Glauber dynamics of the Blume–Capel model on the martini lattice

Every site of the martini lattice, a honeycomb with every second site replaced by a triangle (each triangle site has 2 triangle bonds and 1 linking bond; each lone site has 3 linking bonds) has a spin +, 0 or −. A configuration's weight has a factor 5/4 per triangle bond that is ++ or −− (its inverse if +−) and 2/3 per linking bond that is ++ or −− (its inverse if +−). At rate 1 each site is redrawn given the rest. Bound the generator's least nonzero decay rate Δ, for all large periodic systems whose sides are multiples of 6 cells.

All bounds and ranges are rounded outwards (lower limits down, upper ones up). The percentage width comes from the printed bounds.

Dobrushin's bound. A one-site difference between two coupled copies heals at rate 1. It spreads to a neighbour no faster than its influence, the total variation by which it changes that neighbour's law. So Δ ≥ 1 − Σ influence. Throughout, outside neighbours are treated as independent, even if shared or adjacent, which only adds cases. A site's law, as one neighbour (the partner) changes, with one row for each value of its odds, up to symmetry:
other neighbours | odds +:0:− without the partner | odds if the partner is +, 0, − | influence (decimals rounded up)
triangle site, triangle bond:
triangle 0, linking 0 | 1:1:1 | 25:20:16, 1:1:1, 16:20:25 | 9/61
triangle 0, linking + | 4:6:9 | 25:30:36, 4:6:9, 64:120:225 | 0.15452
triangle +, linking − | 225:120:64 | 5625:2400:1024, 225:120:64, 9:6:4 | 0.1480
triangle +, linking 0 | 25:20:16 | 625:400:256, 25:20:16, 1:1:1 | 66/427
triangle +, linking + | 25:30:36 | 625:600:576, 25:30:36, 4:6:9 | 0.1539
triangle site, linking bond:
triangle +− | 1:1:1 | 4:6:9, 1:1:1, 9:6:4 | 5/19
triangle +0 | 25:20:16 | 25:30:36, 25:20:16, 225:120:64 | 0.2754
triangle ++ | 625:400:256 | 625:600:576, 625:400:256, 5625:2400:1024 | 0.2746
lone site, linking bond:
linking +− | 1:1:1 | 4:6:9, 1:1:1, 9:6:4 | 5/19
linking +0 | 4:6:9 | 16:36:81, 4:6:9, 1:1:1 | 110/399
linking ++ | 16:36:81 | 64:216:729, 16:36:81, 4:6:9 | 0.2489
With the largest influences rounded up, weighting triangle and lone sites 4:5 multiplies each term by the neighbour's weight over the site's, and 1 − max(2·66/427 + (5/4)·110/399, (12/5)·0.2754) gives Δ ≥ 0.339.

Pairs. Minus the generator is a sum H of projectors hₓ = 1 − (conditional average over site x), which commute unless adjacent, so H² ≥ H + Σ{h,h′} over bonds. Also {h,h′} ≥ −c(th + h′/t) for any t > 0, with c the two sites' maximal correlation given the rest. The largest distinct values:
bond | their odds without each other | joint weights | c²
triangle | 25:30:36, 1:1:1 | [[625,500,400], [600,600,600], [576,720,900]] | 0.0214
triangle | 25:30:36, 36:30:25 | [[5625,3750,2500], [5400,4500,3750], [5184,5400,5625]] | 0.0211
triangle | 25:20:16, 1:1:1 | [[625,500,400], [400,400,400], [256,320,400]] | 0.0212
triangle | 1:1:1, 1:1:1 | [[25,20,16], [20,20,20], [16,20,25]] | 81/3721
linking | 25:20:16, 1:1:1 | [[100,150,225], [120,120,120], [144,96,64]] | 0.0677
linking | 25:20:16, 9:6:4 | [[225,225,225], [270,180,120], [324,144,64]] | 0.0635
linking | 1:1:1, 4:6:9 | [[16,36,81], [24,36,54], [36,36,36]] | 0.0643
linking | 1:1:1, 1:1:1 | [[4,6,9], [6,6,6], [9,6,4]] | 25/361
So c ≤ 9/61 on triangle bonds and 5/19 on linking bonds. Then weighting triangle and lone sites 4:5 multiplies each term by the neighbour's weight over the site's, and 1 − max(2·9/61 + (5/4)·5/19, (12/5)·5/19) gives Δ ≥ 7/19.

The coefficient of h may depend on the other sites, which h leaves alone. An exact check shows {h,h′} + ah + a′h′ ≥ 0 with these a, listed by the site's odds without its partner, for partner +, 0, −:
triangle site, triangle bond: 25:30:36 → 0.16, 0.14, 0.15; 225:120:64 → 0.13, 0.13, 0.13; 64:120:225 → 0.13, 0.13, 0.13; 36:30:25 → 0.15, 0.14, 0.16; 25:20:16 → 0.16, 0.15, 0.14; 4:6:9 → 0.14, 0.14, 0.15; 9:6:4 → 0.15, 0.14, 0.14; 16:20:25 → 0.14, 0.15, 0.16; 1:1:1 → 0.16, 0.14, 0.16
lone site, linking bond: 16:36:81 → 0.2, 0.17, 0.16; 4:6:9 → 0.22, 0.19, 0.2; 1:1:1 → 0.23, 0.2, 0.23; 9:6:4 → 0.2, 0.19, 0.22; 81:36:16 → 0.16, 0.17, 0.2
triangle site, linking bond: 625:400:256 → 0.3, 0.29, 0.35; 25:20:16 → 0.33, 0.31, 0.33; 1:1:1 → 0.33, 0.32, 0.33; 16:20:25 → 0.33, 0.31, 0.33; 256:400:625 → 0.35, 0.29, 0.3
Over its bonds, a site's a add up, for example, to 0.14 + 0.14 + 0.33 = 0.61 amid triangle +0, linking + (triangle); 0.15 + 0.13 + 0.33 = 0.61 amid triangle +−, linking + (triangle); 0.15 + 0.16 + 0.31 = 0.62 amid triangle +0, linking 0 (triangle); 0.14 + 0.14 + 0.32 = 0.6 amid triangle +−, linking 0 (triangle); 0.13 + 0.15 + 0.33 = 0.61 amid triangle +−, linking − (triangle); 0.15 + 0.16 + 0.31 = 0.62 amid triangle 0−, linking 0 (triangle); 0.14 + 0.14 + 0.33 = 0.61 amid triangle 0−, linking − (triangle); 0.2 + 0.2 + 0.2 = 0.6 amid linking +0− (lone). The largest possible sum is 0.62, so Δ ≥ 0.38.

Clusters. A semidefinite program shares the products in H² among the bonds and the connected sets of k sites, so that each set's Σb{h,h′} + Σah is ≥ 0 for every boundary. Then Δ ≥ 1 − Σa, summed over the sets that contain a site.
k | shapes | boundary cases | Δ ≥ (each a constant) | Δ ≥ (each a depends on the neighbours) | unknowns in the latter | seconds
2 | 2 | 70 | 0.373 | 0.402 | 57 | 0.1
3 | 3 | 260 | 0.389 | 0.4111 | 183 | 5
Without the positive products of non-neighbours, k = 3 gives 0.409.

Upper bound. Δ ≤ ⟨H²⟩/⟨H⟩ for any test function. Take Σεₓuₓ, with u = 1, 0, −1 on +, 0, − and ε changing sign across linking bonds only, of size 3:4 on triangle and lone sites. With dₓ = hₓuₓ, the ratio is 1 + 2Σ_bonds Re(ε*ε′)⟨dd′⟩/Σ_sites |ε|²⟨d²⟩. Each average lies between its extremes over all boundary conditions of a surrounding patch:
patch | ⟨d²⟩ triangle | ⟨d²⟩ lone | ⟨dd′⟩ triangle | ⟨dd′⟩ linking | Δ ≤
6 sites (0.03 s) | 0.597 to 0.614 | 0.555 to 0.575 | −0.0845 to −0.0807 | 0.14 to 0.147 | 0.440
10 sites (0.07 s) | 0.605 to 0.609 | 0.566 to 0.569 | −0.0836 to −0.0829 | 0.142 to 0.145 | 0.425
12 sites (0.5 s) | 0.605 to 0.609 | 0.566 to 0.569 | −0.0836 to −0.083 | 0.1435 to 0.1444 | 0.4202
Per cell, the last is 1 + (−54·0.083 − 72·0.1435)/(27·0.609 + 16·0.569). So 0.4111 ≤ Δ ≤ 0.4202, a width of 2.2% of the upper bound.